Counting the levels of a sum of two powers

In the continuum in three dimensions, H = −∇² + V(r) (ħ = 1, mass ½), with V(r) = r^(2/3) − 15/r^(2/3). For E = 1, −0.6 and −3, limit the number N(ℓ) of levels below E with angular momentum ℓ, and the total Σ(2ℓ + 1)N(ℓ).

Limits and their constants are rounded outwards to the digits shown (lower ones down, upper ones up), before being turned into whole counts. The tables' limits and the percentages come from the printed numbers.

In t = ln r, N(ℓ) counts the levels of −d²/dt² − q below −λ², where λ = ℓ + ½ and q = r²(E − V). At E = 1, q = 15r^(4/3) + r² − r^(8/3), which peaks at r ≈ 5.6 and vanishes at 9.25. As q ≤ 81.65 ≤ 9.5², only ℓ ≤ 8 can count (Hardy). Each nodal interval needs its own share of ∫q₊^p dt, where q₊ = max(q, 0) (Bargmann for p = 1, otherwise Glaser–Martin–Grosse–Thirring):
∫q₊ dt ≈ 119.84, times 1/2, gives N ≤ 59.92/λ
∫q₊² dt ≈ 6515.8, times 3/16, gives N ≤ 1222/λ³
∫q₊⁴ dt ≈ 2.9771×10⁷, times 945/8192, gives N ≤ 3435000/λ⁷
∫√q₊ dt ≈ 20.887, times 2/π, gives N ≤ 13.30, as V is monotonic (Calogero–Cohn)
Solvable wells in t, with y ∝ r^b, give both limits. Morse's c + A(2y − y²) has ⌈(√A − √(λ² − c))/|b| − ½⌉ levels. A negative count means none. Interval arithmetic proves:
(a) Aimed at ℓ = 0, y = (r/5.6)^(3/2) allows q ≥ 81(2y − y²), so N ≥ ⌈5.500 − 2λ/3⌉.
(b) Aimed at ℓ = 0, y = (r/5.6)^(5/4) allows q ≤ 83(2y − y²), so N ≤ ⌈6.789 − 4λ/5⌉.
The table has the three integral limits that depend on λ, which are to be rounded down, and the lettered ones, which are to be rounded up. Then come the range that all the limits prove, Calogero and Cohn's included, and the true N from a validated node count.
ℓ | p=1 | p=2 | p=4 | (a) | (b) | proved | N
0 | 119.9 | 9780 | 440000000 | 5.16 | 6.39 | 6–7 | 6
1 | 39.95 | 363 | 202000 | 4.50 | 5.59 | 5–6 | 6
2 | 23.97 | 78.3 | 5630 | 3.83 | 4.79 | 4–5 | 5
3 | 17.2 | 28.6 | 534 | 3.16 | 3.99 | 4 | 4
4 | 13.4 | 13.5 | 91.93 | 2.50 | 3.19 | 3–4 | 3
5 | 10.9 | 7.35 | 22.6 | 1.83 | 2.39 | 2–3 | 3
6 | 9.22 | 4.45 | 7.01 | 1.16 | 1.59 | 2 | 2
7 | 7.99 | 2.90 | 2.58 | 0.50 | 0.79 | 1 | 1
8 | 7.05 | 1.99 | 1.08 | −0.17 | −0.01 | 0 | 0
The total, 178, is bracketed by 6 + 15 + 20 + 28 + 27 + 22 + 26 + 15 = 159 and 7 + 18 + 25 + 28 + 36 + 33 + 26 + 15 = 188. For ℓ ≤ 8, Bargmann alone allows 1038, and all the integrals 501. Numerically, as λ rises from ½, N drops at λ ≈ 1.55, 2.90, 4.26, 5.63, 6.99 and 8.35. These have Σλ ≈ 29.68 and Σλ³ ≈ 1208, which are 50% and 99% of their Lieb–Thirring limits, 59.92 and 1222.

At E = −0.6, q = 15r^(4/3) − 0.6r² − r^(8/3), which peaks at r ≈ 4.0 and vanishes at 6.79. As q ≤ 45.33 ≤ 7.5², only ℓ ≤ 6 can count. The integrals are about 68.823, 2081.3, 2933000 and 16.031, so N ≤ 34.42/λ, 390.3/λ³, 338400/λ⁷ and 10.21.
(a) Aimed at ℓ = 0, y = (r/4)^(3/2) allows q ≥ 45(2y − y²), so N ≥ ⌈3.972 − 2λ/3⌉.
(b) Aimed at ℓ = 0, y = (r/4)^(5/4) allows q ≤ 46(2y − y²), so N ≤ ⌈4.926 − 4λ/5⌉.
ℓ | p=1 | p=2 | p=4 | (a) | (b) | proved | N
0 | 68.9 | 3130 | 43400000 | 3.63 | 4.53 | 4–5 | 5
1 | 22.95 | 116 | 19900 | 2.97 | 3.73 | 3–4 | 4
2 | 13.8 | 24.98 | 555 | 2.30 | 2.93 | 3 | 3
3 | 9.84 | 9.11 | 52.6 | 1.63 | 2.13 | 2–3 | 2
4 | 7.65 | 4.29 | 9.06 | 0.97 | 1.33 | 1–2 | 2
5 | 6.26 | 2.35 | 2.23 | 0.30 | 0.53 | 1 | 1
6 | 5.30 | 1.43 | 0.70 | −0.37 | −0.27 | 0 | 0
The total, 75, is bracketed by 4 + 9 + 15 + 14 + 9 + 11 = 62 and 5 + 12 + 15 + 21 + 18 + 11 = 82.

At E = −3, q = 15r^(4/3) − 3r² − r^(8/3), which peaks at r ≈ 2.5 and vanishes at 4.32. As q ≤ 20.64 ≤ 5.5², only ℓ ≤ 4 can count. The integrals are about 32.596, 450.26, 131710 and 11.185, so N ≤ 16.30/λ, 84.43/λ³, 15200/λ⁷ and 7.13.
(a) Aimed at ℓ = 3, y = (r/2.5)^(3/2) allows q ≥ −0.37 + 21(2y − y²), so N ≥ ⌈2.555 − 2√(λ² + 0.37)/3⌉.
(b) Aimed at ℓ = 0, y = (r/2.6)^(3/2) allows q ≥ 20(2y − y²), so N ≥ ⌈2.481 − 2λ/3⌉.
(c) Aimed at ℓ = 0, y = (r/2.5)^(5/4) allows q ≤ 21(2y − y²), so N ≤ ⌈3.167 − 4λ/5⌉.
ℓ | p=1 | p=2 | p=4 | (a) | (b) | (c) | proved | N
0 | 32.6 | 676 | 1950000 | 2.03 | 2.14 | 2.77 | 3 | 3
1 | 10.9 | 25.1 | 890 | 1.47 | 1.48 | 1.97 | 2 | 2
2 | 6.52 | 5.41 | 24.91 | 0.83 | 0.81 | 1.17 | 1–2 | 2
3 | 4.66 | 1.97 | 2.37 | 0.18 | 0.14 | 0.37 | 1 | 1
4 | 3.63 | 0.93 | 0.41 | −0.48 | −0.52 | −0.43 | 0 | 0
The total, 26, is bracketed by 3 + 6 + 5 + 7 = 21 and 3 + 6 + 10 + 7 = 26.